A two-dimensional donor with mass ratio 5: a lower bound from the local energy, built term by term

An electron moves in the xz plane at distance r from a charge 1 fixed at the origin, and at distance ρ from the z axis. Its mass is 5 along z and 1 across, so throughout, the z terms of ∇² and of products of gradients are divided by 5. E is the ground-state energy. In the crystal's effective atomic units
  H = −∇²/2 + V, with V = −1/r.
A large variational calculation gives E ≈ −4.1981 (computed), and the continuum starts at 0. The task is to prove a lower bound without a basis set.

The configurations are 0 ≤ ρ ≤ r. The lowest state is unique and has no nodes, so it is a function of r and ρ². With Δ = ∇², off the axis,
  |∇r|² = 1/5 + 4ρ²/(5r²), |∇ρ|² = 1, ∇r·∇ρ = ρ/r, Δr = 1/r − 4ρ²/(5r³), Δρ = 0.

The local energy of φ = exp(−S) is
  W = Hφ/φ = V + ΔS/2 − |∇S|²/2.
For any state ψ of this form, integration by parts gives ⟨ψ|H − W|ψ⟩ = ∫|∇ψ − ψ∇φ/φ|²/2 ≥ 0, so E ≥ inf W (Barta's inequality). Here S must be finite inside the region. It may have cusps, but no kink across a line, which would add a delta function to W. W is concave in the coefficients of S, so optimizing them is a convex problem with one constraint for each configuration, and only a few constraints are active. Adding a multiple of f to S changes W at the rate Δf/2 − ∇S·∇f. It can raise the best bound by at most its coefficient times the sum of these rates, weighted by the active constraints' Lagrange multipliers. Limits are for ε → 0⁺. Where W diverges, the constraint is that its leading coefficient is not negative, and the rates are those of that coefficient. The rates use the printed coefficients. Multipliers and optimized values are only computed. The multipliers add up to 1, apart from those where W diverges, and negligible ones are left out. “Proved” means that W ≥ the bound, with its denominators cleared, was verified rigorously for all configurations by Bernstein subdivision. Proved bounds are rounded down, and the gaps and their percentages come from the bounds and E as printed.

Start with S = αr, for which
  W = (α − 2)/(2r) − 2αρ²/(5r³) − α²/10 − 2α²ρ²/(5r²).
With α = 10, E ≥ −50 is proved, which leaves a gap of 46 to the computed E.
At the optimum, the active constraints are:
  (1) r = 0.2, ρ = 0.2 (perpendicular to the axis): W = −α²/2 + α/2 − 5, multiplier 1
  (2) r = ε, ρ = ε (at the origin, perpendicular to the axis): εW → α/10 − 1, multiplier 95
Constraint (1) lies on r = ρ, where
  W = (α − 10)/(10ρ) − α²/2.

Each new term comes from a scan of simple ones, with constants sized from the variational wave function. Every candidate in turn is added, with all the coefficients roughly optimized, and one is picked by how much of the gap it closes, with a penalty for a long Δf. The other candidates shown are sampled afterwards, favouring those that gain, but leaving out any that beat it or nearly tie. Pairs of the candidates shown are tried too, though some may be skipped. A pair is kept only if it looks clearly better than those tried that include the term picked and have no tiny coefficient. The search also tries dropping a term that it added earlier, or changing any constant in it. These tries are reported only when they are adopted.

Round 1. About 60 candidates are tried for a term βf, including these:
  f = ρ⁶/r⁵, Δf = 30ρ⁴/r⁵ − 59ρ⁶/r⁷ + 28ρ⁸/r⁹.
  f = ρ²/r, Δf = 2/r − 23ρ²/(5r³) + 12ρ⁴/(5r⁵).
  f = ln(1 + r), Δf = 1/(r(1 + r)) − 4ρ²/(5r³(1 + r)) − 1/(5(1 + r)²) − 4ρ²/(5r²(1 + r)²).
  f = ln(0.3 + r), Δf = 1/(r(0.3 + r)) − 4ρ²/(5r³(0.3 + r)) − 1/(5(0.3 + r)²) − 4ρ²/(5r²(0.3 + r)²).
With all the coefficients optimized again:
  f | rates at (1), (2) | weighted sum | best β | bound
  ρ⁶/r⁵ | −13, −0.5 | −61 | −0.70 | −17
  ρ²/r | −11, −0.1 | −21 | −2.7 | −11
  ln(1 + r) | −8.3, 0.1 | 1.2 | no gain (meaning under about 1% of what is left to gain)
  ln(0.3 + r) | −21, 0.33 | 10 | no gain
Keep ρ²/r, so that S = αr + βρ²/r.
With β = −2.67 and α = 7.4, E ≥ −11.2 is proved, which leaves a gap of 7.0.
At the optimum, the active constraints are:
  (1) r = 0.2, ρ = 0.2 (perpendicular to the axis): W = −α²/2 − αβ − β²/2 + α/2 − β/2 − 5, multiplier 1
  (2) r = ε, ρ = ε (at the origin, perpendicular to the axis): εW → α/10 − β/10 − 1, multiplier 11
  (3) r = ε, ρ = 0 (at the origin, along the axis): εW → α/2 + β − 1, multiplier 6.2

Round 2. About 60 candidates are tried for a term γf, including these:
  f = ρ⁴/r³, Δf = 12ρ²/r³ − 123ρ⁴/(5r⁵) + 12ρ⁶/r⁷.
  f = ρ⁶/r⁵.
  f = r²ρ²/(0.3 + r²), Δf = 4(45r² + 234ρ² + 300r⁴ + 660r²ρ² − 480ρ⁴ + 500r⁶)/(3 + 10r²)³. It makes ε²W → −2γ² at r = 1/ε, ρ = 1/ε, so γ = 0.
  f = r², Δf = 12/5. It makes ε²W → −2γ²/5 at r = 1/ε, ρ = 0, so γ = 0.
  f = ρ⁴/(r³(1 + r)), Δf = 12ρ²/(r³(1 + r)) − 123ρ⁴/(5r⁵(1 + r)) + 12ρ⁶/(r⁷(1 + r)) − 39ρ⁴/(5r⁴(1 + r)²) + 28ρ⁶/(5r⁶(1 + r)²) + 2ρ⁴/(5r³(1 + r)³) + 8ρ⁶/(5r⁵(1 + r)³).
  f = r²ρ²/(0.03 + r²), Δf = 2r²/(0.03 + r²) + 52ρ²/(5(0.03 + r²)) − 12r²ρ²/(0.03 + r²)² − 32ρ⁴/(5(0.03 + r²)²) + 8r⁴ρ²/(5(0.03 + r²)³) + 32r²ρ⁴/(5(0.03 + r²)³). It makes ε²W → −2γ² at r = 1/ε, ρ = 1/ε, so γ = 0.
With all the coefficients optimized again:
  f | rates at (1), (2), (3) | weighted sum | best γ | bound
  ρ⁴/r³ | −6.2, −0.3, 0 | −9.5 | −0.61 | −6.7
  ρ⁶/r⁵ | −7.2, −0.5, 0 | −13 | −0.47 | −5.8
  ρ⁴/(r³(1 + r)) | −5.2, −0.3, 0 | −8.5 | −0.50 | −8.8
Keep ρ⁶/r⁵, so that S = αr + βρ²/r + γρ⁶/r⁵.
With γ = −0.47, β = −1.88 and α = 5.77, E ≥ −5.85 is proved, which leaves a gap of 1.7.
At the optimum, the active constraints are:
  (1) r = 0.4, ρ = 0.4 (perpendicular to the axis): multiplier 0.83
  (2) r = 0.2, ρ = 0.2 (perpendicular to the axis): multiplier 0.17
  (3) r = 1.34ε, ρ = ε (at the origin, at 48° to the axis): the coefficient of 1/ε in W, multiplier 7.3
  (4) r = ε, ρ = 0 (at the origin, along the axis): εW → α/2 + β − 1, multiplier 3.2

Round 3. About 60 candidates are tried for a term δf, including these:
  f = rρ²/(0.1 + r²), Δf = 2r/(0.1 + r²) + 5ρ²/(r(0.1 + r²)) − 4ρ⁴/(5r³(0.1 + r²)) − 56rρ²/(5(0.1 + r²)²) − 16ρ⁴/(5r(0.1 + r²)²) + 8r³ρ²/(5(0.1 + r²)³) + 32rρ⁴/(5(0.1 + r²)³).
  f = ρ⁴/r³.
  f = ρ²/(0.3 + r), Δf = 2/(0.3 + r) − 5ρ²/(r(0.3 + r)²) + 4ρ⁴/(5r³(0.3 + r)²) + 8ρ⁴/(5r²(0.3 + r)³) + 2ρ²/(5(0.3 + r)³).
  f = ρ⁴/(r³(0.3 + r)), Δf = 12ρ²/(r³(0.3 + r)) − 123ρ⁴/(5r⁵(0.3 + r)) + 12ρ⁶/(r⁷(0.3 + r)) − 39ρ⁴/(5r⁴(0.3 + r)²) + 28ρ⁶/(5r⁶(0.3 + r)²) + 2ρ⁴/(5r³(0.3 + r)³) + 8ρ⁶/(5r⁵(0.3 + r)³).
  f = ρ⁴/(0.03 + r²), Δf = 12ρ²/(0.03 + r²) − 92ρ⁴/(5(0.03 + r²)²) + 8r²ρ⁴/(5(0.03 + r²)³) + 32ρ⁶/(5(0.03 + r²)³). It makes ε²W → −2δ² at r = 1/ε, ρ = 1/ε, so δ = 0.
  f = ln(0.03 + ρ²), Δf = 2/(0.03 + ρ²) − 4ρ²/(0.03 + ρ²)².
  f = ρ⁴/r², Δf = 12ρ²/r² − 84ρ⁴/(5r⁴) + 32ρ⁶/(5r⁶). It makes ε²W → −2δ² at r = 1/ε, ρ = 1/ε, so δ = 0.
With all the coefficients optimized again:
  f | rates at (1), (2), (3), (4) | weighted sum | best δ | bound
  rρ²/(0.1 + r²) | −3.4, −0.42, 0, 0 | −2.9 | −0.32 | −5.36
  ρ⁴/r³ | −4.2, −4.9, 0.42, 0 | −1.3 | −0.19 | −5.67
  ρ²/(0.3 + r) | −2.6, −1.5, 0, 0 | −2.4 | −0.42 | −5.07
  ρ⁴/(r³(0.3 + r)) | −4.2, −9.9, 1.4, 0 | 5.1 | 0.084 | −5.54
  ln(0.03 + ρ²) | −18, −22, 0, 0 | −19 | no gain
Keep ρ²/(0.3 + r), so that S = αr + βρ²/r + γρ⁶/r⁵ + δρ²/(0.3 + r).
With δ = −0.4, γ = −0.59, β = −2.17 and α = 6.35, E ≥ −5.09 is proved, which leaves a gap of 0.89.
At the optimum, the active constraints are:
  (1) r = 0.18, ρ = 0.18 (perpendicular to the axis): multiplier 0.62
  (2) r = 0.059, ρ = 0.043 (at 47° to the axis): multiplier 0.26
  (3) r = 0.05, ρ = 0 (along the axis): W = −α²/10 + 10α + 20β + 20δ/7 − 20, multiplier 0.12
Constraint (3) lies on ρ = 0, where
  W = (α + 2β − 2)/(2r) − α²/10 + δ/(0.3 + r).

Round 4. About 55 candidates are tried for a term ηf, including these:
  f = ρ⁴/(0.1 + r²), Δf = 12ρ²/(0.1 + r²) − 92ρ⁴/(5(0.1 + r²)²) + 8r²ρ⁴/(5(0.1 + r²)³) + 32ρ⁶/(5(0.1 + r²)³). It makes ε²W → −2η² at r = 1/ε, ρ = 1/ε, so η = 0.
  f = ρ⁴/(0.1 + r)⁴, Δf = 12ρ²/(0.1 + r)⁴ − 36ρ⁴/(r(0.1 + r)⁵) + 16ρ⁶/(5r³(0.1 + r)⁵) + 16ρ⁶/(r²(0.1 + r)⁶) + 4ρ⁴/(0.1 + r)⁶.
  f = ln(0.05 + r² − ρ²), Δf = 8(1 − 20r² + 20ρ²)/(1 + 20r² − 20ρ²)².
  f = rρ²/(0.1 + r²).
  f = ρ⁴/(r³(1 + r)).
  f = ln(0.02 + r² − ρ²), Δf = 2/(5(0.02 + r² − ρ²)) − 4r²/(5(0.02 + r² − ρ²)²) + 4ρ²/(5(0.02 + r² − ρ²)²).
With all the coefficients optimized again:
  f | rates at (1), (2), (3) | weighted sum | best η | bound
  ρ⁴/(0.1 + r)⁴ | −6.7, 8.3, 0 | −2.0 | −0.018 | −5.05
  ln(0.05 + r² − ρ²) | 4, 1.9, 1.0 | 3.1 | 0.092 | −4.90
  rρ²/(0.1 + r²) | 0.089, 1.1, 0.49 | 0.40 | 0.081 | −5.04
  ρ⁴/(r³(1 + r)) | −4.5, 8.3, 0 | −0.63 | −0.12 | −5.02
  ln(0.02 + r² − ρ²) | 10, 3.8, 1.3 | 7.3 | 0.052 | −4.86
Keep ln(0.02 + r² − ρ²), so that S = αr + βρ²/r + γρ⁶/r⁵ + δρ²/(0.3 + r) + η ln(0.02 + r² − ρ²).
With η = 0.05, δ = −0.39, γ = −0.53, β = −2 and α = 6.02, E ≥ −4.89 is proved, which leaves a gap of 0.69.

So far, S = 6.02r − 2ρ²/r − 0.53ρ⁶/r⁵ − 0.39ρ²/(0.3 + r) + 0.05 ln(0.02 + r² − ρ²)
gives E ≥ −4.89. The gap is 1.5% of the first one, and 16% of the binding energy. Optimized, all the terms give −4.86, and leaving out one that was added earlier would give:
  without ρ²/r: −13.7
  without ρ⁶/r⁵: −9.3
  without ρ²/(0.3 + r): −5.81

The search went further. Those steps are left out, as each gained little or was not proved, but they did lead to a better bound. The best one proved is E ≥ −4.73, which leaves a gap of 0.53, and comes from
  S = 6r − 1.98ρ²/r − 0.386ρ⁶/r⁵ − 0.5ρ²/(0.3 + r) + 0.044 ln(0.02 + r² − ρ²) + 0.05 ln(0.1 + r²) − 0.2ρ⁴/r³.